Spin conditions in density-matrix bounds: LiSi, (5e, 8o)

The bond length is set to 2.58 Å. H is the Coulomb Hamiltonian of 5 electrons in the 8 natural orbitals of a CASSCF/cc-pVDZ solution, averaged equally over ²B₁ and ⁴A₂, with 6 inner orbitals (4 a₁, 1 b₁, 1 b₂) kept full. This finite model is defined by its integrals in double precision, and its lower bounds say nothing about the continuum.

Orbitals (C2v labels; main atomic weights; outer means beyond the valence shells):
1 (a₁): Si 3sσ
2 (a₁): σ; Si 3p 78%, Li 2s 15%
3 (b₁), 4 (b₂): Si 3pπ
5 (b₂): outer Si dπ
6 (a₁): outer σ
7 (b₁): outer Si dπ
8 (a₁): outer Si dδ

The determinant Φ with occupations |22100000⟩ and unpaired spins up lies at −296.2863 hartree. E is H's lowest doublet eigenvalue, in millihartree (mEh) from there, and −E will be called the correlation energy. How much does each way of imposing the spin tighten the lower bound, and can the bounds order the doublet and the quartet of this H?

Energy bounds are rounded outwards (lower ones down, upper ones up). The gaps and percentages that follow come from the printed numbers.

⟨H⟩ is linear in the one- and two-electron density matrices (the moments), so its minimum under conditions that every state obeys is a lower bound, here certified in interval arithmetic. The minimizing moments are called the optimum. With annihilators a, occupations n = a†a and their total N, ⟨B†B⟩ ≥ 0 for any linear combination B of monomials aa (D), a†a† (Q) or a†a (G). For aaa (T1) or a†aa (T2), the three-electron terms cancel in ⟨B†B + BB†⟩ ≥ 0. T2′ is ⟨B†B + CC†⟩ ≥ 0, where C is of type a†aa and B adds single annihilators to it.

Full CI (252 ²B₁ functions) gives a state Ψ with the leading weights |22100000⟩ 0.899, |20120000⟩ 0.040, |11111000⟩ 0.018, |02120000⟩ 0.0078, |20100200⟩ 0.0059, |21000110⟩ 0.0050 and occupations 1.947, 1.862, 0.998, 0.116, 0.025, 0.023, 0.021, 0.008. Another doublet lies only about 3.1 mEh higher, so an optimum may resemble a mixture of states more than Ψ. Ψ proves E ≤ −58.329 and is numerically exact, so a lower bound's gap to that is its own slack. The lowest quartet (⁴A₂, led by |21110000⟩ 0.947, |11110100⟩ 0.0096) is at most −82.048 and the lowest sextet (⁶A₂, led by |11110100⟩ 0.922, |11110001⟩ 0.073) is at most 330.8.

With only ⟨X(N − 5)⟩ = 0, for X = 1 or a†a, every spin is admitted, so the quartet caps the bound at −82.048. ⟨X(S_z − 1/2)⟩ = 0 admits every S ≥ 1/2, so the quartet caps that bound at −82.048. ⟨S²⟩ = 3/4 can also be put on spin-averaged moments. One can also fix ⟨S²⟩ together with any S_z of the doublet. In the top component, S_z = 1/2, which is Ψ's and has 3 ↑ and 2 ↓ electrons, ⟨S₋S₊⟩ = 3/4 − 1/2×3/2 = 0, so ⟨XS₊⟩ = 0 as well.

Lower bounds on E, with gaps over the correlation energy:
imposed | moments | DQG | DQG+T1 | DQG+T1+T2′ | seconds | ⟨S²⟩ at DQG
no spin | 352 | −105.0 (80%) | −103.2 (77%) | −83.4 (43%) | 0.08/0.2/1.3 | 3.04
S², averaged | 352 | −87.3 (50%) | −84.0 (44%) | −60.64 (4.0%) | 0.08/0.2/1.3 | 0.75
S_z = 1/2 alone | 876 | −99.0 (70%) | −95.6 (64%) | −83.1 (42%) | 0.4/0.8/5.8 | 3.20
S², S_z = 1/2, S₊ | 876 | −75.34 (29%) | −72.52 (24%) | −59.052 (1.2%) | 0.4/0.8/6.7 | 0.75

The top component closes 41% of the averaged DQG gap.

With S_z = 1/2 alone, the DQG optimum breaks ⟨XS₊⟩ = 0 for X = a†₃↓a₃↑.
term of XS₊ | Ψ | that optimum
a†₁↑a†₃↓a₃↑a₁↓ | −0.002 | −0.003
a†₂↑a†₃↓a₃↑a₂↓ | −0.001 | 0.267
n₃↓ − n₃↑n₃↓ | 0.005 | 0.300
a†₃↓a†₄↑a₄↓a₃↑ | 0.000 | 0.289
a†₃↓a†₅↑a₅↓a₃↑ | 0.000 | −0.001
a†₃↓a†₆↑a₆↓a₃↑ | −0.001 | −0.002
a†₃↓a†₇↑a₇↓a₃↑ | 0.000 | −0.004
a†₃↓a†₈↑a₈↓a₃↑ | −0.002 | −0.001
sum | −0.001 (0 before rounding) | 0.845

Even in the top component, the DQG optimum violates T1, for example on orbitals 3, 4 [Si 3pπ] and 8 [outer Si dδ]. For B = a₈↑a₄↑a₃↑ (braces are anticommutators), {B†, B} = n₃↑n₄↑n₈↑ + (1−n₃↑)(1−n₄↑)(1−n₈↑) = 1 − n₃↑ − n₄↑ − n₈↑ + n₃↑n₄↑ + n₃↑n₈↑ + n₄↑n₈↑ has the mean 0.008 in Ψ, but −0.003 in that optimum. Alone, this inequality gains next to nothing.

There too, the DQG optimum violates T2, for example on orbitals 1 [Si 3sσ] and 2 [σ]. For B = a†₁↓a₂↑a₁↑, {B†, B} = n₁↑(1−n₁↓)n₂↑ + (1−n₁↑)n₁↓(1−n₂↑) = n₁↓ − n₁↑n₁↓ + n₁↑n₂↑ − n₁↓n₂↑ has the mean 0.008 in Ψ, but −0.009 in that optimum. Alone, this inequality gives E ≥ −75.24, closing 0.6% of the gap.

With averaged moments, the DQG optimum violates T1, for example on orbitals 1 [Si 3sσ], 2 [σ] and 7 [outer Si dπ]. For B = a₇↑a₂↑a₁↑, {B†, B} = n₁↑n₂↑n₇↑ + (1−n₁↑)(1−n₂↑)(1−n₇↑) = 1 − n₁↑ − n₂↑ − n₇↑ + n₁↑n₂↑ + n₁↑n₇↑ + n₂↑n₇↑ has the mean 0.0033 in the averaged Ψ, but −0.0017 in that optimum.

The quartet is bounded with averaged moments and ⟨S²⟩ = 15/4. With the top component's bounds and the two trial energies, that encloses its height above the doublet.
conditions | quartet ≥ | at least | at most
DQG | −95.61 | −95.61 − (−58.329) = −37.281 | −82.048 − (−75.34) = −6.708
DQG+T1 | −92.45 | −92.45 − (−58.329) = −34.121 | −82.048 − (−72.52) = −9.528
DQG+T1+T2′ | −83.286 | −83.286 − (−58.329) = −24.957 | −82.048 − (−59.052) = −22.996
DQG proves that the quartet is the lower of the two in these orbitals, and the last rung pins the splitting to a width of 1.961, or 8.3% of the trial energies' difference.